A particle in a wavy disc with the harmonics 1, 3 and 6

A hard wall follows (1.25ρ cos t, ρ sin t), with ρ = 1 + 0.2 cos t − 0.1 cos 3t − 0.02 cos 6t. Bound the lowest eigenvalue λ of the continuum −∇² inside.

Bounds, including those on the sums u and v, are rounded outwards (lower ones down, upper ones up). Percentages come from the printed bounds.

The area is 1.2815π, so Faber–Krahn gives λ ≥ 4.512. In polar coordinates, these two sums solve −∇²ψ = k²ψ exactly, for k = 2.13 and 2.2:

u = J₀(2.13r) + 0.55 J₁(2.13r) cos θ + 0.4 J₂(2.13r) cos 2θ − 0.59 J₃(2.13r) cos 3θ + 0.61 J₄(2.13r) cos 4θ + 0.55 J₅(2.13r) cos 5θ − 12 J₆(2.13r) cos 6θ + 19 J₇(2.13r) cos 7θ
v = J₀(2.2r) + 0.59 J₁(2.2r) cos θ + 0.42 J₂(2.2r) cos 2θ − 0.64 J₃(2.2r) cos 3θ + 0.65 J₄(2.2r) cos 4θ + 0.27 J₅(2.2r) cos 5θ − 9.3 J₆(2.2r) cos 6θ + 15 J₇(2.2r) cos 7θ

Along the part of the wall that symmetry doesn't repeat, with each term rounded to four decimals and left out if that gives zero:

t | r, θ | u on the wall | v on the wall
0° | 1.350, 0.0° | −0.2150 + 0.2112 + 0.1928 − 0.1691 + 0.0707 + 0.0198 − 0.1089 + 0.0368 = 0.0383 | −0.2497 + 0.2066 + 0.2039 − 0.1944 + 0.0832 + 0.0111 − 0.1004 + 0.0358 = −0.0039
15° | 1.386, 12.1° | −0.2435 + 0.1918 + 0.1770 − 0.1429 + 0.0509 + 0.0109 − 0.0376 + 0.0040 = 0.0106 | −0.2763 + 0.1849 + 0.1864 − 0.1639 + 0.0598 + 0.0061 − 0.0346 + 0.0039 = −0.0337
30° | 1.423, 24.8° | −0.2702 + 0.1636 + 0.1261 − 0.0500 − 0.0132 − 0.0138 + 0.1234 − 0.0513 = 0.0146 | −0.3010 + 0.1549 + 0.1323 − 0.0572 − 0.0155 − 0.0077 + 0.1135 − 0.0498 = −0.0305
45° | 1.372, 38.7° | −0.2326 + 0.1578 + 0.0425 + 0.0763 − 0.0672 − 0.0206 + 0.0732 + 0.0004 = 0.0298 | −0.2663 + 0.1530 + 0.0448 + 0.0876 − 0.0790 − 0.0116 + 0.0675 + 0.0004 = −0.0036
60° | 1.260, 54.2° | −0.1355 + 0.1437 − 0.0590 + 0.1413 − 0.0456 + 0.0002 − 0.0615 + 0.0222 = 0.0058 | −0.1737 + 0.1446 − 0.0629 + 0.1634 − 0.0539 + 0.0001 − 0.0569 + 0.0217 = −0.0176
75° | 1.143, 71.5° | −0.0158 + 0.0895 − 0.1394 + 0.0996 + 0.0113 + 0.0095 − 0.0158 − 0.0096 = 0.0293 | −0.0561 + 0.0924 − 0.1503 + 0.1158 + 0.0134 + 0.0054 − 0.0146 − 0.0093 = −0.0033
90° | 1.020, 90.0° | 0.1256 − 0.1558 + 0.0278 + 0.0231 = 0.0207 | 0.0860 − 0.1695 + 0.0332 + 0.0215 = −0.0288
105° | 0.894, 108.5° | 0.2795 − 0.1015 − 0.1056 − 0.0555 + 0.0048 − 0.0031 − 0.0039 + 0.0018 = 0.0165 | 0.2432 − 0.1084 − 0.1158 − 0.0653 + 0.0057 − 0.0018 − 0.0037 + 0.0018 = −0.0443
120° | 0.833, 125.8° | 0.3549 − 0.1870 − 0.0378 − 0.0536 − 0.0108 − 0.0060 − 0.0014 = 0.0583 | 0.3210 − 0.2009 − 0.0416 − 0.0632 − 0.0129 − 0.0056 − 0.0014 = −0.0046
135° | 0.892, 141.3° | 0.2821 − 0.2496 + 0.0290 − 0.0293 − 0.0156 + 0.0030 + 0.0066 = 0.0262 | 0.2459 − 0.2667 + 0.0317 − 0.0345 − 0.0186 + 0.0017 + 0.0062 = −0.0343
150° | 1.010, 155.2° | 0.1379 − 0.2809 + 0.0999 + 0.0244 − 0.0043 + 0.0030 + 0.0186 + 0.0054 = 0.0040 | 0.0985 − 0.2961 + 0.1087 + 0.0286 − 0.0051 + 0.0017 + 0.0173 + 0.0053 = −0.0411
165° | 1.084, 167.9° | 0.0512 − 0.2896 + 0.1515 + 0.0863 + 0.0228 − 0.0037 − 0.0097 − 0.0008 = 0.0080 | 0.0109 − 0.3021 + 0.1641 + 0.1007 + 0.0271 − 0.0021 − 0.0090 − 0.0008 = −0.0112
180° | 1.100, 180.0° | 0.0325 − 0.2925 + 0.1686 + 0.1108 + 0.0361 − 0.0080 − 0.0353 − 0.0096 = 0.0026 | −0.0079 − 0.3043 + 0.1823 + 0.1291 + 0.0430 − 0.0046 − 0.0328 − 0.0094 = −0.0046

A fine grid with a bound on the second derivative proves u ≥ 0.0024 and v ≤ −0.0017 on the whole wall. As v(0) = 1, a nodal domain of v lies inside, so λ ≤ 2.2² = 4.84. If u were negative somewhere inside, that nodal domain would have the level 2.13², and so by Faber–Krahn an area of at least 1.274π. For r ≤ 0.1, |Jₘ(x)| ≤ (x/2)ᵐ/m! gives u ≥ J₀(0.213) − 0.061 > 0. The remaining area 1.2715π is too small. So u is positive, and by Barta λ ≥ 2.13² = 4.5369. Linear programs for the coefficients, which must leave a margin for the gaps in the grid, give:

highest order | lower | upper | gap/upper | time
0 | 2.85 | 8.34 | 66% | 0.2 s
1 | 3.53 | 5.56 | 37% | 0.4 s
2 | 4.08 | 5.36 | 24% | 0.3 s
4 | 4.38 | 5.01 | 13% | 0.4 s
7 | 4.56 | 4.82 | 5.4% | 0.5 s
11 | 4.659 | 4.727 | 1.4% | 1.0 s
17 | 4.676 | 4.709 | 0.70% | 1.4 s

The best lower bound, 4.676, beats Faber–Krahn by 3.6%.